Ising triangular-lattice fragment of seven spins with a mode that reaches three spins

With Pauli matrices X, Y, Z, and no cut-off on the quanta, whose energy is the unit,
H = h + a†a + gV(a + a†), g = 0.5,
h = 0.5(X₁ + X₂ + X₃ + X₄ + X₅ + X₆ + X₇) + 0.5(Z₁Z₂ + Z₂Z₃ + Z₂Z₄ + Z₄Z₅ + Z₅Z₆ + Z₅Z₇ + Z₆Z₇),
V = Z₁ + Z₃ + Z₅.
Enclose the lowest energy E.

Bounds are rounded outwards (lower ones down, upper ones up). Gaps come from the printed numbers.

h has the lowest level −4.269. With |A|² = A†A, dropping |a + gV|² leaves h − 0.25V² ≥ −5.552, where
V² = 3 + 2(Z₁Z₃ + Z₁Z₅ + Z₃Z₅).
The bound ignores the commutators
C = [h, V] = −i(Y₁ + Y₃ + Y₅),
D = [V, C] = −2(X₁ + X₃ + X₅),
C†C = 3 + 2(Y₁Y₃ + Y₁Y₅ + Y₃Y₅).

Eigenstates have ⟨[H, Va]⟩ = ⟨(C − V)a − gV²⟩ = 0. Adding cg times this and its adjoint turns the square into |a + g(1 − c)V − gcC|², and leaves h − g²[(1 + c²)V² − c(1 − c)D + c²C†C]. Its lowest level, a lower bound on E for any c, is at least −5.532 at c = 0.03, −5.523 at 0.05, −5.511 at 0.1, −5.518 at 0.15 and −5.542 at 0.2 (near the best of eleven values tried, 70 ms in all). For c = 0.1 the operator is
h − 0.2525V² + 0.0225D − 0.0025C†C = −0.765 + 0.455(X₁ + X₃ + X₅) + 0.5(X₂ + X₄ + X₆ + X₇) + 0.5(Z₁Z₂ + Z₂Z₃ + Z₂Z₄ + Z₄Z₅ + Z₅Z₆ + Z₅Z₇ + Z₆Z₇) − 0.005(Y₁Y₃ + Y₁Y₅ + Y₃Y₅) − 0.505(Z₁Z₃ + Z₁Z₅ + Z₃Z₅).

The adiabatic bound works with the coordinate q = (a + a†)/2 instead. The zero-point energy of an oscillator of frequency κ gives a†a ≥ (1 − κ²)q² − (1 − κ)/2, and what is left can be minimized at each q. The lowest level of h + qV is concave in q, so it lies above its chords, and its slope is at most 3 in size. At q = 0, ±0.25, …, ±1.75 it is at least −4.269, −4.467, −4.937, −5.551, −6.226, −6.928, −7.644, −8.369. With κ = 0.1 the worst piece is −3.348 − 2.864q + 0.99q² − 0.45, at q ≈ 1.446, so E ≥ −5.870. A finer and wider grid gives −5.869 at κ = 0.1, and a coherent state at q = 1.4375 gives E ≤ −5.397.

Ritz gives −4.655 with 1 quantum, −4.964 with 2, −5.304 with 4 and −5.4184 with 8. From below, E ≥ x if every 128×128 pivot Fₙ = h + n − x − (n + 1)g²VFₙ₊₁⁻¹V is positive, where a completed square shows Fₙ ≥ n/2 for large n. With that and Ritz at 23 quanta, E is in [−5.4201452, −5.4201451] (0.4 s). Relative to the shift from h's level (≈ 1.15) the gaps are 11% (square), 7.9% (commutator) and 39% (adiabatic).

uncertified means | h | V² | D | C†C
lowest level at c = 0 | −3.66 | 7.56 | 3.01 | 1.86
at c = 0.1 | −3.59 | 7.83 | 2.70 | 1.94
Ritz state, with ⟨a†a⟩ ≈ 2.0 | −3.38 | 8.31 | 1.86 | 2.96

As g varies, with the lower bounds on the left:
g | square | commutator (c) | adiabatic (κ) | E | coherent state
0.125 | −4.311 | −4.302 (0.25) | −4.330 (0.88) | [−4.292, −4.291] | −4.268
0.25 | −4.459 | −4.425 (0.2) | −4.517 (0.6) | [−4.379, −4.378] | −4.268
0.375 | −4.817 | −4.764 (0.15) | −4.991 (0.25) | [−4.657, −4.656] | −4.550
0.5 | −5.552 | −5.511 (0.1) | −5.869 (0.1) | [−5.421, −5.420] | −5.397
0.75 | −8.163 | −8.146 (0.05) | −8.592 (0.05) | [−8.108, −8.107] | −8.102
1 | −12.032 | −12.022 (0.03) | −12.498 (0.05) | [−12.002, −12.001] | −11.999